Bounds on the spin states of a linear bridge between two e_g² ions

The cluster has five orbitals and six electrons, with model parameters in eV:
- ions A and B: orbitals z² and x²−y² at ε = −8, with x²−y² raised by 0.3; U = 6, J = 1
- ligand L: orbital z at ε = 0; no interaction
Each atom has Σ εᵢnᵢ + U Σ nᵢ↑nᵢ↓, plus Kanamori's (U − 5J/2)nᵢnⱼ − 2J Sᵢ·Sⱼ + J(c†ᵢ↑c†ᵢ↓cⱼ↓cⱼ↑ + h.c.) for each pair of its orbitals. The hopping −t Σσ (c†ᵢσ cⱼσ + h.c.) has t = 1.2 for A(z²)–L(z) and B(z²)–L(z).

E(S) is this finite model's lowest energy with total spin S, measured from −25.4 eV, the rounded minimum without hopping. Which spin is lowest, and how much of the Hilbert space does a proof need?

Bounds are rounded outwards (lower ones down, upper ones up, after a tiny safety margin that can shift even round values). Unless stated otherwise, differences and percentages come from the printed numbers, and those marked ≤ are rounded up.

Write n(s) for an atom with n electrons and spin s. The atomic multiplets used below are
- A and B: 1(1/2) at −7.7; 2(1) at −12.7; 2(0) at −10.7; 3(1/2) at −10.7
- L: 0 for any filling

Sort the states of spin S into classes by the multiplet on each atom, merging classes that differ by a symmetry of the bond pattern. If a state's parts have lengths xₖ, then ⟨H⟩ ≥ Σ fₖxₖ² − 2Σ τₖₗxₖxₗ, where fₖ is class k's atomic energy and τₖₗ, for l < k, is the norm of the hopping between two classes. So this comparison matrix's lowest eigenvalue bounds E(S) from below. H also conserves the parity of the electron count in each of {A(z²), L(z), B(z²)}, A(x²−y²) and B(x²−y²), so each parity sector can have its own matrix, and E(S) is at least the least of their bounds. Numerically a lowest state lies in (even, odd, odd) for S = 0, 1 and 2. There the matrix has six classes for S = 0, six classes for S = 1 and two classes for S = 2.

class | A L B | f | τ to earlier rows, S = 0 | τ to earlier rows, S = 1 | τ to earlier rows, S = 2 | x² at the bound, S = 0 | true weight
1 | 2(1) 2(0) 2(1) | 0 | – | – | – | 0.569 | 0.569
2 | 2(1) 2(0) 2(0) | 2 | no such state | – | no such state | – | –
3 | 3(1/2) 1(1/2) 2(1) | 2 | 1.70 to 1 | 1.70 to 1, 1.20 to 2 | 1.70 to 1 | 0.348 | 0.348
4 | 2(0) 2(0) 2(0) | 4 | – | no such state | no such state | 0.0007 | 0.0007
5 | 3(1/2) 0(0) 3(1/2) | 4 | 2.08 to 3 | 2.08 to 3 | no such state | 0.062 | 0.062
6 | 3(1/2) 1(1/2) 2(0) | 4 | 1.70 to 4, 1.20 to 5 | 1.20 to 2, 1.20 to 5 | no such state | 0.007 | 0.007
7 | 3(1/2) 2(0) 1(1/2) | 7 | 1.47 to 3, 0.849 to 6 | 1.47 to 3, 0.849 to 6 | no such state | 0.013 | 0.013

With their entries unrounded, the matrices' lowest eigenvalues are at least −1.3270, −1.5324 and −0.9698. Next, keep all states below a cut in f. Alone they give an upper bound. Keeping their coupling to the rest, whose own block is replaced by floors from its comparison matrix, gives a lower bound. For S = 0 the cuts keep 1, 5, 21 and 42 of 50 states. The last row is a verified diagonalization, and the others took 0.2 s in all.

method | E(0) | E(1) | E(2)
classes by charge alone | ≥ −2.175 | ≥ −1.906 | ≥ −0.970
classes by multiplet | ≥ −1.327 | ≥ −1.533 | ≥ −0.970
classes by multiplet and parity | ≥ −1.327 | ≥ −1.533 | ≥ −0.970
cut at 1 eV | [−1.327, 0.001] | [−1.533, 0.001] | [−0.970, 0.001]
cut at 3 eV | [−1.327, −0.969] | [−1.256, −0.969] | [−0.970, −0.969]
cut at 6 eV | [−1.327, −1.226] | [−1.249, −1.162] | [−0.970, −0.969]
cut at 10 eV | [−1.327, −1.326] | [−1.249, −1.248] | [−0.970, −0.969]
all states | [−1.3270, −1.3269] | [−1.2483, −1.2482] | [−0.9698, −0.9697]

For S = 0 the multiplet bound in the sector shown is tight to 10⁻⁶ eV before rounding. The ground state is a singlet, and the triplet is 78.6 to 78.8 meV higher. Given its upper bound, the rows down to the cut at 3 eV already exclude the other spins shown. Comparing the bounds by multiplet and parity with each other would wrongly favour S = 1. Successive intervals from S = 0 are in the ratio 1 : 3.54, where a Heisenberg coupling gives 1 : 2 and pure double exchange gives equal ones.

With every hopping scaled, the bound by multiplet and parity and a numerical eigenvector give these brackets.

factor | E(0) | E(1) | E(2) | width/|E(0)|
0.25 | [−0.08982, −0.08981] | [−0.0918, −0.0886] | [−0.08628, −0.08627] | ≤0.02%
0.5 | [−0.35545, −0.35544] | [−0.383, −0.341] | [−0.31149, −0.31148] | ≤0.01%
1.5 | [−2.65732, −2.65731] | [−3.088, −2.547] | [−1.73496, −1.73495] | ≤0.01%
2 | [−4.15232, −4.15231] | [−4.784, −4.048] | [−2.53837, −2.53836] | ≤0.01%